The 1sσ level of ArH¹⁸⁺ at R = 0.15 bohr

An electron in ℝ³ has H = −½Δ − 18/r_A − 1/r_B in atomic units, with A and B fixed 0.15 apart. In ξ = (r_A+r_B)/0.15 and η = (r_B−r_A)/0.15, 1sσ has axial angular momentum m = 0, no node in ξ and no node in η. We enclose the 1sσ eigenvalue E.

Bounds are rounded outwards (lower ones down, upper ones up). Gaps and percentages come from the printed numbers, unless stated otherwise.

At R = 0 the level is the 1s state of charge 19, at −361/2. At large R, 1sσ becomes A's n = 1 parabolic state with n₁ = 0, n₂ = 0, at −162. The multipole series −162 − 1/R estimates −168.667, without proof.

With E = −(800/9)p², 2r_Ar_B(H−E) splits into
X = −∂(ξ²−1)∂ + p²(ξ²−1) − 2.85ξ on ξ > 1 and Y = −∂(1−η²)∂ + p²(1−η²) − 2.55η on |η| < 1.
Let α be X's lowest eigenvalue, and β Y's lowest. Both grow with p, and they cancel at the p of 1sσ. So any p and λ with α ≥ λ ≥ −β prove E ≥ −(800/9)p², and the reverse inequalities prove the reverse.

For a lower bound take p = 1.39 and λ = −0.1, and put ν = 2.85/2p = 285/278 and x = 2.78(ξ−1). Expand in Laguerre functions, f = e^(−x/2) Σ cₖLₖ(x). X is the diagonal 5.56(k+1/2) − ν(ν−1) − 2.85, plus D†D with D = x d/dx + x/2 − 7/278. D†D is a sum of squares that link neighbouring k. Dropping the squares that reach k ≥ 2 can only lower X + 0.1. It leaves a diagonal tail ≥ 11.1 and this form, exact in the proof and rounded here:
0.004186c₀² + 5.564c₁² + (0.02518c₀ + c₁)².
Gaussian elimination, here and below on the exact form, gives the pivots 0.00482 (c₀), 6.43 (c₁). Each negative one counts an eigenvalue under λ, and with no negative pivot, α ≥ −0.1.

On series Σ (2l+1)uₗPₗ(η) of Legendre polynomials, Y − 0.1 has the form Σ [(2l+1)(l²+l−2.65)uₗ² + 2.55(l+1)(uₗ−uₗ₊₁)² + 1.9321(l+1)(l+2)(uₗ−uₗ₊₂)²/(2l+3)]. Dropping the squares that reach l ≥ 4 leaves a tail ≥ 17.35 and this symmetric 4×4 band matrix:
l | diagonal | to l+1 | to l+2 | pivot
0 | 1.188 | −2.55 | −1.288 | 1.19
1 | 8.019 | −5.1 | −2.319 | 2.55
2 | 30.79 | −7.65 | – | 5.09
3 | 75.42 | – | – | 30.2
With no negative pivot, β ≥ 0.1 and E ≥ −(800/9)(1.39)² ≥ −171.8.

For an upper bound keep every square, but set the coefficients with k ≥ 2 or l ≥ 4 to zero, which can only raise α and β. At p = 1.37, λ = −0.14 and ν = 285/274, X + 0.14 gives
−0.01176c₀² + 5.468c₁² + (0.04015c₀ + c₁)² + (−0.9599c₁)²,
which is about −0.010 at (c₀, c₁) = (1, 0), so α < −0.14. Y − 0.14 gives Σ [(2l+1)(l²+l−2.69)uₗ² + 2.55(l+1)(uₗ−uₗ₊₁)² + 1.8769(l+1)(l+2)(uₗ−uₗ₊₂)²/(2l+3)], which is about −0.76 at (u₀, u₁, u₂, u₃) = (28, 11, 3, 1). So β < 0.14 and E < −166.8.

Keeping N Laguerre and L Legendre terms, and tuning p, gives these bounds on E. The spreads are the distances between the two bounds on α, and on β, at the true p.
N | L | α spread | β spread | lower | upper | gap/(−E) | time
0 | 0 | – | – | −591 | none | – | 6 ms
2 | 2 | 2×10⁻⁵ | 2 | −341 | −156 | 110% | 10 ms
2 | 4 | 2×10⁻⁵ | 0.03 | −170.3 | −168.5 | 1.1% | 9 ms
2 | 6 | 2×10⁻⁵ | 3×10⁻⁵ | −168.5937 | −168.5904 | 0.0020% | 10 ms
3 | 8 | 1×10⁻⁶ | 6×10⁻⁹ | −168.590854 | −168.590782 | 4.3×10⁻⁵% | 9 ms
4 | 8 | 1×10⁻⁷ | 6×10⁻⁹ | −168.5908046 | −168.5907983 | 3.7×10⁻⁶% | 9 ms
The first row, with no squares, solves 2p + 1.425/p − 2.030625/p² = 5.4. With long cuts but one whole group of squares omitted, the bound is −274 without p²(1−η²) (63% too low), −261 without 2.55(1−η) (55% too low) and −168.653 without D†D (0.037% too low). The estimate −168.667 was 0.045% too low.

Uncertified, the eigenfunctions of X and Y for 1sσ have ⟨ξ⟩ = 1.367, ⟨ξ²⟩ = 2.002, ⟨η⟩ = 0.632 and ⟨η²⟩ = 0.523. So ⟨1/r_A⟩ = (40/3)(1.367 + 0.632)/(2.002 − 0.523) = 18.0, ⟨1/r_B⟩ = (40/3)(1.367 − 0.632)/(2.002 − 0.523) = 6.63. Their unrounded values give ⟨−½Δ⟩ = 162 and, by the virial theorem, dE/dR = 41.

Changing the number of η nodes from 0, cuts that reach a gap of 0.01% before rounding give:
level | ξ, η nodes | p | N | L | E
1sσ | 0, 0 | 1.4 | 2 | 6 | [−168.60, −168.59]
2pσ | 0, 1 | 0.72 | 2 | 6 | [−46.166, −46.164]
3dσ | 0, 2 | 0.48 | 3 | 6 | [−20.172, −20.171]
4fσ | 0, 3 | 0.36 | 4 | 6 | [−11.298, −11.296]
5gσ | 0, 4 | 0.29 | 5 | 7 | [−7.2236, −7.2233]